Certified correlations of the spin-½ Heisenberg bond-alternating chain with a Dzyaloshinskii–Moriya term

Each cell n ∈ ℤ has spins aₙ and bₙ of length ½ (ħ = 1), and

H = Σₙ [aₙ·bₙ + 0.5 bₙ·aₙ₊₁ + aᶻₙbˣₙ − aˣₙbᶻₙ].

Bound the mean of O = bₙ·aₙ₊₁, averaged over n, in every ground state, and then other correlations.

Bounds, including those on probabilities, are rounded outwards (lower ones down, upper ones up). Widths and probabilities come from the printed bounds.

The spectrum of O runs from −0.75 to 0.25. A matrix-product state of bond dimension χ = 32 has energy at most U = −0.97764 per cell. A ground state of H is a trial state for H + tΣₙO, so if that operator's energy is at least L(t), then t⟨O⟩ ≥ L(t) − U.

For t = 0.25, that operator is the sum of the translates of

K = 0.2 a₁·b₁ + 0.8 a₂·b₂ + 0.4 b₁·a₂ + 0.35 b₂·a₃ + 0.2 (aᶻ₁bˣ₁ − aˣ₁bᶻ₁) + 0.8 (aᶻ₂bˣ₂ − aˣ₂bᶻ₂).

The lowest of the 32 levels of K is −1.0185. So ⟨O⟩ ≥ (−1.019 + 0.97764)/0.25 ≥ −0.166.

For t = −0.25, take

K = 0.06 a₁·b₁ + 0.94 a₂·b₂ + 0.12 b₁·a₂ + 0.13 b₂·a₃ + 0.06 (aᶻ₁bˣ₁ − aˣ₁bᶻ₁) + 0.94 (aᶻ₂bˣ₂ − aˣ₂bᶻ₂).

The lowest of the 32 levels of K is −0.9623. So ⟨O⟩ ≤ (−0.963 + 0.97764)/(−0.25) ≤ −0.058.

Averaged over translations, any state's density matrix on the consecutive sites a₁, b₁, a₂, b₂, a₃, b₃, a₄ (written a₁…a₄) has equal marginals on its first and last five spins. Minimizing the energy over all such matrices, at round values of t picked with hindsight from the optimization below, gives:

t | L(t) | ⟨O⟩
−0.1 | −0.9702 | ≤ −0.074
−0.05 | −0.9739 | ≤ −0.074
−0.02 | −0.97630 | ≤ −0.067
0.02 | −0.97994 | ≥ −0.115
0.05 | −0.9830 | ≥ −0.108
0.1 | −0.9885 | ≥ −0.109

With t optimized for each side, and shown rounded, the interval closes as follows. Each row rests on separate certificates, which are not printed. Widths are fractions of the operator's spectral range.

best cluster tried of each length, by L(0) | L(0) | best t (lower, upper) | ⟨O⟩ | width | time
a₁b₁a₂ | −1.002 | 0.325, −0.349 | −0.335 to −0.048 | 29% | 0.03 s
a₁…b₂ | −1.002 | 0.324, −0.349 | −0.335 to −0.048 | 29% | 0.03 s
a₁…a₃ | −0.9806 | 0.128, −0.148 | −0.151 to −0.066 | 8.5% | 0.06 s
a₁…b₃ | −0.9806 | 0.128, −0.148 | −0.151 to −0.066 | 8.5% | 0.2 s
a₁…a₄ | −0.97807 | 0.058, −0.062 | −0.106 to −0.076 | 3.0% | 1 s

Without any U, a₁…a₄ allows −0.75 to 0.25; with U = −0.45 (χ = 1), −0.741 to 0.246; with U = −0.963 (χ = 2), −0.184 to −0.012.

The same method bounds other means. The last two columns, from the density matrix that gives L(0) and from the trial state, are uncertified.

operator | spectral range | proved on a₁…a₄ | width | at L(0) | trial state
aₙ·bₙ | 1 | −0.601 to −0.574 | 2.7% | −0.588 | −0.589
bₙ·aₙ₊₁ | 1 | −0.106 to −0.076 | 3.0% | −0.091 | −0.087
aᶻₙbˣₙ − aˣₙbᶻₙ | 1 | −0.358 to −0.332 | 2.6% | −0.345 | −0.345
aˣₙbˣₙ | 0.5 | −0.179 to −0.166 | 2.6% | −0.172 | −0.173
aᶻₙbᶻₙ | 0.5 | −0.179 to −0.166 | 2.6% | −0.172 | −0.173
aʸₙbʸₙ | 0.5 | −0.2451 to −0.2403 | 0.96% | −0.2429 | −0.2434
bˣₙaˣₙ₊₁ | 0.5 | −0.039 to −0.024 | 3.0% | −0.032 | −0.030
bᶻₙaᶻₙ₊₁ | 0.5 | −0.039 to −0.024 | 3.0% | −0.032 | −0.030
bʸₙaʸₙ₊₁ | 0.5 | −0.035 to −0.021 | 2.8% | −0.028 | −0.026

These averages over n have consequences. The spins aₙ and bₙ are entangled for at least some n, as −0.574 < −0.25, the limit for separable states, and form a singlet with mean probability 82.4 to 85.1%.